Is there a complete gap above band 1 of a centred rectangular lattice with plane group cm?

An atom in the infinite continuum has H = −∇² + V with

V = −1.5 cos x cos y + 1.5 cos x sin y + 0.6 cos 2y.

The coordinates are the phases bᵢ·r of the conventional cell's reciprocal basis, so ∇² = ∂x² + 1.5∂y², with energies in units of ħ²b₁²/2m. Reciprocal vectors G = (h, j) have integer entries with h + j even, and |G|² = h² + 1.5j². Bound Δ = min E₂(k) − max E₁(k), over the whole Brillouin zone of the primitive cell.

Bounds are rounded outwards (lower ones down, upper ones up), and squared distances are rounded up. Percentages and bounds on Δ come from the printed numbers, unless marked “before rounding” or “by slope”.

Term by term V ≥ −(1.5×1 + 1.5×1 + 0.6×1) = −3.6, and subdividing the cell proves V ≥ v = −2.39. Treated as separate oscillators (uncertified), the wells give Δ ≈ 2.0.

well at (in units of π) | per primitive cell | V | curvatures κ | quanta √(2κ) | lowest level
(0, 1.62) | 1 | −2.38 | 1.95, 5.52 | 1.97, 3.32 | 0.27

Symmetry and time reversal leave 1/4 of the zone, a quadrilateral with corners Γ = (0, 0), (1, 0), (1, 1/6) and (0, 5/6), where |k|² ≤ 25/24. Plane waves up to a cutoff give upper bounds. On the rest H(k) ≥ d(G) = (|G| − |k|max)² − 2.39. If every d exceeds 2.1, subtracting Σ V|G⟩⟨G|V/(d − 2.1) over them (Schur) gives a lower matrix, whose levels below 2.1 are lower bounds at every k. Where a coarse search puts the edges, the two matrices give:

G² up to | waves | least d | E₁ at (1, 0) | E₂ at (1/2, 1/2)
6 | 9 | (√10 − 1.02)² − 2.39 ≈ 2.2 | [−4.368, 0.066] | [−1.362, 0.881]
16 | 23 | (√22 − 1.02)² − 2.39 ≈ 11.1 | [0.00071, 0.00139] | [0.83903, 0.83954]
38.5 | 51 | (√40 − 1.02)² − 2.39 ≈ 25.7 | [0.001012, 0.001013] | [0.839220, 0.839221]

With 51 waves, the symmetry points and corners show that Δ ≤ 0.84 − 0.001 = 0.839:

k | levels for V = 0 | E₁ | E₂
Γ | 0, 5/2 (×4) | [−0.455, −0.454] | [1.967, 1.968]
(1/2, 1/2) | 5/8 (×2) | [−0.214, −0.213] | [0.839, 0.840]
(1, 0) | 1 (×2) | [0.001, 0.002] | [0.844, 0.845]
(1, 1/6) | 25/24 (×3) | [−0.030, −0.029] | [0.883, 0.884]

In between, use that H(k) − |k|² is affine in k. Cut the domain into six cells and freeze the lowest state of each centre. Its energy is at least E₁ and convex in k, so the corners prove E₁ ≤ 0.209, as the worst cell keeps the better bound that the same test gave on a larger cell, from which it was cut:

corners | top Ritz value there | bound kept from a larger cell
Γ, (1/2, 1/12), (1/2, 1/2) | −0.377, −0.258, −0.012 | –
Γ, (1/2, 1/2), (0, 5/12) | −0.373, −0.015, −0.277 | –
Γ, (1, 0), (1/2, 1/12) | −0.355, 0.300, −0.271 | 0.209 on Γ, (1, 0), (1, 1/6)
(0, 5/12), (1/2, 1/2), (0, 5/6) | −0.204, −0.120, 0.103 | –
(1/2, 1/12), (1, 0), (1, 1/6) | −0.116, 0.081, 0.062 | –
(1/2, 1/12), (1, 1/6), (1/2, 1/2) | −0.164, 0.129, −0.139 | –

For E₂, cut the domain afresh, and in each cell add to the lower matrix a large multiple of the projector on the centre's lowest state. That has rank one, so the least eigenvalue μ is still at most E₂. For any point c, μ − |k − c|² is concave in k, so its least value at the corners bounds the whole cell. With rounded entries this gives E₂ ≥ 0.664, as the worst cell keeps the better bound that the same test gave on a larger cell, from which it was cut:

corners | μ there | c | squared distance to c | least difference | bound kept from a larger cell
Γ, (1/2, 1/12), (1/4, 1/4) | 1.950, 1.181, 1.256 | (0.46, 0.11) | 0.230, 0.003, 0.074 | 1.178 | –
Γ, (1/2, 1/2), (0, 5/6) | 1.925, 0.713, 0.864 | (0.34, 0.61) | 0.674, 0.044, 0.191 | 0.669 | –
Γ, (1, 0), (1/2, 1/12) | 1.888, 0.584, 1.198 | (1, 0) | 1.000, 0, 0.261 | 0.584 | 0.664 on Γ, (1, 0), (1, 1/6)
(1/4, 1/4), (1/2, 1/12), (1/2, 1/2) | 1.242, 1.193, 0.733 | (1/2, 1/2) | 0.157, 0.261, 0 | 0.733 | –
(1/2, 1/12), (1, 0), (1, 1/6) | 1.060, 0.778, 0.811 | (1, 0.02) | 0.257, 0.001, 0.033 | 0.777 | –
(1/2, 1/12), (1, 1/6), (1/2, 1/2) | 1.112, 0.737, 0.818 | (0.8, 0.3) | 0.161, 0.067, 0.150 | 0.668 | –

Conversely, E₁ ≥ 0.0010122 at (1, 0) and E₂ ≤ 0.8392210 at (1/2, 1/2), so Δ ≤ 0.8382088. The slack is the distance to that, as a share of its size. Now bisect the worst cell repeatedly, each half keeping its parent's bound if that is better. Here the corner values and distances aren't rounded. For comparison, the last column uses only that √(E + 2.39) has slope at most 1 in k, with at least as many cells.

cells | max E₁ ≤ | min E₂ ≥ | Δ ≥ | slack | time | Δ ≥, by slope
2 + 2 | 0.339 | 0.284 | −0.055 | 107% | 13 ms | −3.344
6 + 6 | 0.209 | 0.664 | 0.455 | 46% | 46 ms | −1.851
24 + 24 | 0.016 | 0.802 | 0.786 | 6.2% | 0.2 s | −0.237
100 + 100 | 0.0010127 | 0.8392147 | 0.8382020 | 0.00081% | 0.8 s | 0.450

So 0.8382020 ≤ Δ ≤ 0.8382088, and the gap is complete. Before rounding, the cutoff's uncertainty in the two levels behind the upper bound makes up 9.7% of this interval. Discarding the cells whose bounds rule them out puts the maximum within 0.0032 of (1, 0) and the minimum within 0.008 of (1/2, 1/2), up to symmetry, so the gap is indirect. The oscillator estimate is about 2.4 times the gap.

The same proof at other depths gives:

V scaled by | max E₁ | min E₂ | Δ
0.25 | [0.874, 0.876] | [0.736, 0.737] | [−0.140, −0.137]
0.5 | [0.620, 0.621] | [0.808, 0.809] | [0.187, 0.189]
0.75 | [0.322, 0.323] | [0.841, 0.842] | [0.518, 0.520]
1 | [0.0010122, 0.0010127] | [0.8392147, 0.8392210] | [0.8382020, 0.8382088]

The gap opens between 0.25 and 0.5 times this depth.